Density-matrix conditions for maleimide in the Hubbard model

The molecule is C₄H₃NO₂, with the SMILES O=C1C=CC(=O)N1. Its seven heavy atoms, numbered in that order, have one π orbital each, and the seven bonds are 1–2–3–4–5–6, 2–7 and 5–7. The Hamiltonian is H = −t Σ hᵢⱼ + Σ εᵢnᵢ + U Σ nᵢ↑nᵢ↓, where hᵢⱼ = Σσ (c†ᵢσ cⱼσ + h.c.) hops along a bond. Here t = 1 and U = 2, so energies are in units of t. The site energy εᵢ is −1 on oxygens 1 and 6, −2.5 on nitrogen 7, and 0 elsewhere.

We bound E₀, the lowest energy of this finite lattice model with eight π electrons and any spin, by minimizing ⟨H⟩ under conditions that every two-electron density matrix obeys. The dual solutions are verified in interval arithmetic.

Bounds are rounded outwards (lower ones down, upper ones up). Gaps, gains and their percentages come from the printed numbers.

The Hückel levels are −3.316, −1.732, −1.548, −1, 0, 1.364 and 1.732, so eight free electrons close a shell below a gap of 1.000. The best determinant found, which breaks spin symmetry with |n↑ − n↓| up to 0.33, gives E₀ ≤ −10.1604 and a Lanczos vector of spin 0 over 1225 determinants gives E₀ ≤ −10.5889, a correlation energy of 0.4285.

Averaged over spin rotations and the symmetry (1↔6, 2↔5, 3↔4), the one- and two-electron density matrices have 353 distinct entries, which fix ⟨H⟩ and are tied by ⟨Σnᵢ⟩ = 8 and ⟨c†c(Σnᵢ − 8)⟩ = 0. Condition D asks for ⟨A†A⟩ ≥ 0 for every combination A of products cc, which gives blocks of 28 singlet and 21 triplet pairs. Alone, it lets all 28 electron pairs take the ground state of two electrons with the one-body terms divided by 7. That energy is at least −0.7785 for a singlet and −0.7212 for a triplet, so E₀ ≥ 28×(−0.7785) = −21.7980. This puts 6.62 electrons in one orbital.

Q does the same for c†c†, and G for c†c less a constant, with 49 charge and 49 spin operators. T1 and T2 ask for ⟨A†A + AA†⟩ ≥ 0 with A made of ccc or of c†cc, in which three-electron terms cancel; T2 has 343 spin-½ and 147 spin-3/2 operators. Symmetry splits the blocks further.

conditions | largest block | seconds | E₀ ≥ | gap/correlation energy
DQ | 16 | 0.3 | −11.121 | 124%
DG | 25 | 0.6 | −10.699 | 26%
DQG | 25 | 0.7 | −10.6397 | 12%
DQG + T1 | 56 | 1.8 | −10.6030 | 3.3%
DQG + T2 terms within a bond | 25 | 0.8 | −10.6397 | 12%
DQG + T2 terms on any two atoms | 67 | 1.4 | −10.6197 | 7.2%
DQG + T1 + T2 | 172 | 13 | −10.5941 | 1.2%

The optima found violate the missing conditions by these lowest eigenvalues, for A with a unit vector of coefficients over distinct products of spin orbitals.

optimum | Q (singlet, triplet) | G (charge, spin) | T1 (spin ½, 3/2) | T2 (spin ½, 3/2)
D | −2.9, −2.9 | −7.5, −20 | −3.0, −3.0 | −20, −20
DQ | imposed | −0.18, −0.18 | −0.067, −0.034 | −0.25, −0.19
DG | −0.068, −0.0091 | imposed | −0.063, −0.016 | −0.084, −0.039
DQG | imposed | imposed | −0.0093, −0.0067 | −0.014, −0.010
DQG + T1 | imposed | imposed | imposed | −0.0024, −0.0018

A most violated T2 operator at the DQG optimum has 0.2%, 33.7% and 66.1% of its weight on one, two and three atoms. Of the 0.0456 that T1 and T2 gain together, T1 alone brings 80% and T2 within bonds 0%. Taking one block out of DQG lowers its unrounded bound by 0.097 for G's spin block, 0.047 for Q's singlets, 0.031 for G's charge block, 0.013 for D's singlets and 0.001 for Q's triplets, and by under 0.001 for D's triplets. Some of the uncertified optimal moments compare with the symmetry-averaged trial state's as follows.

moment | DQ | DQG | all five | trial state
⟨n₁⟩ | 1.232 | 1.274 | 1.281 | 1.282
⟨n₂⟩ | 0.907 | 0.874 | 0.867 | 0.865
⟨n₃⟩ | 0.985 | 0.981 | 0.978 | 0.977
⟨n₇⟩ | 1.751 | 1.743 | 1.750 | 1.752
⟨n₁↑n₁↓⟩ | 0.263 | 0.321 | 0.333 | 0.334
⟨n₂↑n₂↓⟩ | 0.077 | 0.129 | 0.132 | 0.132
⟨n₃↑n₃↓⟩ | 0.108 | 0.153 | 0.158 | 0.159
⟨n₇↑n₇↓⟩ | 0.752 | 0.749 | 0.759 | 0.761
⟨h₁₂⟩ | 1.494 | 1.447 | 1.471 | 1.477
⟨h₂₃⟩ | 0.772 | 0.852 | 0.827 | 0.822
⟨h₂₇⟩ | 0.739 | 0.773 | 0.770 | 0.768
⟨h₃₄⟩ | 1.568 | 1.499 | 1.529 | 1.534
⟨S₁·S₂⟩ | −0.541 | −0.317 | −0.317 | −0.318
⟨S₂·S₃⟩ | −0.161 | −0.117 | −0.099 | −0.097
⟨S₂·S₇⟩ | −0.092 | −0.066 | −0.064 | −0.063
⟨S₃·S₄⟩ | −0.589 | −0.363 | −0.373 | −0.374
natural occupation 3 | 1.932 | 1.945 | 1.947 | 1.948
natural occupation 4 | 1.932 | 1.865 | 1.884 | 1.888
natural occupation 5 | 0.075 | 0.161 | 0.139 | 0.133
natural occupation 6 | 0.068 | 0.049 | 0.047 | 0.047

As the electron number N varies, the first three rungs give these lower bounds.

N | best determinant | trial spin | E₀ ≤ | DQ | DG | DQG | last gap/correlation energy
6 | −10.231 | 0 | −10.553 | −11.002 | −10.715 | −10.643 | 28%
7 | −10.461 | 1/2 | −10.802 | −11.365 | −10.977 | −10.915 | 33%
8 | −10.1604 | 0 | −10.5889 | −11.121 | −10.699 | −10.6397 | 12%
9 | −9.091 | 1/2 | −9.353 | −9.776 | −9.619 | −9.423 | 27%
10 | −7.662 | 0 | −7.906 | −8.151 | −8.051 | −7.918 | 4.9%